Casimir bounds for Mn₁₀ as a 10-site fragment of the face-centred cubic lattice

All 10 sites are Mn³⁺ (s = 2). H = Σ J Sᵢ·Sⱼ over 20 bonds (model values, cm⁻¹):
J = 20 on 1–3, 1–4, 1–5, 1–6, 2–3, 3–4, 3–5, 3–8, 3–9, 4–6, 4–8, 4–9, 5–6, 5–9, 5–10, 6–7, 6–9, 6–10, 8–9, 9–10
Bound E₀, the lowest of its 9,765,625 energies, by splitting H into solvable pieces.

Bounds are rounded outwards (lower ones down, upper ones up). Gaps, the slack and its shares come from the printed numbers.

If H is a sum of pieces, E₀ is at least the sum of their lowest eigenvalues. S(A) sums the spins on the sites A, so S(A)² = Σ s(s+1) + 2Σ Sᵢ·Sⱼ. Two such spins of sizes a and b, coupled to c (written a ⊗ b → c), have S(A)·S(B) = [c(c+1) − a(a+1) − b(b+1)]/2. Images are under (2 7)(3 6)(4 5)(8 10).

Minimizing each bond, E₀ ≥ −20×20×2×(2 + 1) = −2400. That would need S₃·S(1,2,4,5,8,9) = −6×6 = −36, below its minimum −26.

A star is a site with some of its neighbours. A linear program shares the couplings among stars:
  20 S₃·S(1,2,4,5,8,9) ≥ −20×2×(12 + 1) = −520; likewise S₆·S(1,4,5,7,9,10)
  20 S₉·S(4,5,8,10) ≥ −20×2×(8 + 1) = −360
  20 S₄·S(1,8) ≥ −20×2×(4 + 1) = −200; likewise S₅·S(1,10)
So E₀ ≥ −2×520 − 360 − 2×200 = −1800. No weights do better: ⟨Sᵢ·Sⱼ⟩ = −4 on 1–3, 1–6, 3–4, 3–5, 3–8, 3–9, 4–6, 4–9, 5–6, 5–9, 6–9, 6–10; −5 on 1–4, 1–5, 4–8, 5–10, 8–9, 9–10; −6 on 2–3, 6–7 obeys all such inequalities at this energy. But it makes S(3,4,8,9)² = 24 + 2×(−4×4 − 2×5) = −28, below its minimum 0.

Adding triangles and tetrahedra:
  10 S(3,4,8,9)² ≥ 0; likewise S(5,6,9,10)²
  10 S(1,3,5)² ≥ 0; likewise S(1,4,6)²
  20 S₂·S₃ ≥ −20×2×(2 + 1) = −120; likewise S₆·S₇
Subtract the squares' s(s+1) terms, 140×6 = 840. So E₀ ≥ −2×120 − 840 = −1080. Bicliques such as S(1,9)·S(3,4,5,6) gain nothing.

S(A)², S(B)² and S(A)·S(B) commute, so mixed pieces are solvable too, bonded or not:
  20 S₃·S(1,2,4,5,8,9) + 3.35 S(1,2,4,5,8,9)² is least at 2 ⊗ 5 → 3: 20×(−12) + 3.35×30 = −139.5 [2 images]
  −6.7 S₂·S(4,8,9) + 3.3 S(4,8,9)² is least at 2 ⊗ 2 → 4: −6.7×4 + 3.3×6 = −7 [2 images]
  −6.7 S₁·S(8,9) + 3.35 S(8,9)² is least at 2 ⊗ 2 → 4: −6.7×4 + 3.35×6 = −6.7 [2 images]
  −6.7 S₂·S(1,5) + 3.3 S(1,5)² is least at 2 ⊗ 2 → 4: −6.7×4 + 3.3×6 = −7 [2 images]
  −6.7 S₄·S(5,10) + 3.35 S(5,10)² is least at 2 ⊗ 2 → 4: −6.7×4 + 3.35×6 = −6.7 [2 images]
Pairs in several pieces get their full J: 6.7 − 6.7 = 0 on 1–2, 1–8, 2–4, 2–5, 2–8, 2–9, 4–10; 2×6.7 + 6.6 = 20 on 1–4, 4–8, 4–9, 8–9; 2×6.7 − 2×6.7 = 0 on 1–9, 4–5 (and pairs equivalent by symmetry). Subtract the squares' s(s+1) terms, 100×6 = 600. So E₀ ≥ −2×139.5 − 2×7 − 2×6.7 − 2×7 − 2×6.7 − 600 = −933.8.

Any state's mean energy bounds E₀ from above. A collinear state with 3, 4, 5, 6 down frustrates 3–4, 3–5, 4–6, 5–6, 8–9, 9–10 and gives −14×80 + 6×80 = −640. In a coupled state Sᵢ acts as gᵢS(A) (projection theorem), with g = 1 at first. Joining A to B adds the energy K times the product S(A)·S(B), where K = Σ J gᵢgⱼ over the bonds between them:
  Align S(2,8) to 4: g = 1/2.
  Align S(4,5) to 4: g = 1/2.
  Align S(7,10) to 4: g = 1/2.
  S(4,5) with S₉, 4 ⊗ 2 → 2: product (6 − 20 − 6)/2 = −10, K = 2×20×(1/2) = 20, energy −200; g scales by (20 − 10)/6 = 5/3 and −2/3.
  S₁ with S(4,5,9), 2 ⊗ 2 → 2: product (6 − 6 − 6)/2 = −3, K = 2×20×(5/6) = 100/3, energy −100; g scales by 1/2 and 1/2.
  S(1,4,5,9) with S(2,8), 2 ⊗ 4 → 6: product (42 − 6 − 20)/2 = 8, K = 20×(5/12)×(1/2) + 20×(−1/3)×(1/2) = 5/6, energy 20/3; g scales by (6 + 8)/42 = 1/3 and 2/3.
  S(1,2,4,5,8,9) with S₃, 6 ⊗ 2 → 4: product (20 − 42 − 6)/2 = −14, K = 20×(1/6) + 2×20×(1/3) + 2×20×(5/36) + 20×(−1/9) = 20, energy −280; g scales by (42 − 14)/20 = 7/5 and −2/5.
  S(1…5,8,9) with S(7,10), 4 ⊗ 4 → 8: product (72 − 20 − 20)/2 = 16, K = 20×(7/36)×(1/2) + 20×(−7/45)×(1/2) = 7/18, energy 56/9; g scales by 1/2 and 1/2.
  S(1…5,7,8,9,10) with S₆, 8 ⊗ 2 → 6: product (42 − 72 − 6)/2 = −18, K = 20×(7/60) + 2×20×(7/72) + 2×20×(1/4) + 20×(−7/90) = 44/3, energy −264.
So E₀ ≤ −200 − 100 + 20/3 − 280 + 56/9 − 264 = −7480/9, with S = 6.

method | certified E₀ | relative gap to −872.09
20 bonds | ≥ −2400.00 | 175%
+ 242 stars | ≥ −1800.00 | 106%
+ 16 triangles and tetrahedra | ≥ −1080.00 | 24%
+ 48 bicliques | ≥ −1080.00 | 24%
10 pieces as above | ≥ −933.80 | 7.1%
best mixed pieces found (0.9 s) | ≥ −932.75 | 7.0%
SDP, ⟨O†O⟩ ≥ 0 for O linear in the spins (25 moments, <0.1 s) | ≥ −1080.01 | 24%
SDP, O quadratic (560 moments, 0.3 s) | ≥ −890.90 | 2.2%
collinear | ≤ −640.00 | 27%
coupled | ≤ −831.11 | 4.7%
matrix-product state (80 multiplets kept, S = 3, 3 s) | ≤ −872.09 | 0

Uncertified ⟨Sᵢ·Sⱼ⟩, averaged over images, in the matrix-product state (coupled state in brackets): −2.12 (−2.22) on 1–3, −2.59 (−2.50) on 1–4, −4.89 (−4.58) on 2–3, −1.67 (−1.85) on 3–4, −2.16 (−1.85) on 3–5, 1.59 (−4.58) on 3–8, −4.01 (1.48) on 3–9, −4.87 (1.61) on 4–8, 1.61 (−5.00) on 4–9, −2.69 (−1.29) on 8–9. The last split's slack, −872.09 + 933.8 = 61.71, divides among its pieces by how far their means in that state (from unrounded correlations) exceed their minima:
piece | mean | minimum | share with images
−6.7 S₄·S(5,10) + 3.35 S(5,10)² | 5.3 | −6.7 | 39%
−6.7 S₁·S(8,9) + 3.35 S(8,9)² | −1.5 | −6.7 | 17%
20 S₃·S(1,2,4,5,8,9) + 3.35 S(1,2,4,5,8,9)² | −134.6 | −139.5 | 16%
−6.7 S₂·S(1,5) + 3.3 S(1,5)² | −2.1 | −7 | 16%
−6.7 S₂·S(4,8,9) + 3.3 S(4,8,9)² | −3.1 | −7 | 13%
Rounding makes the shares total 101%.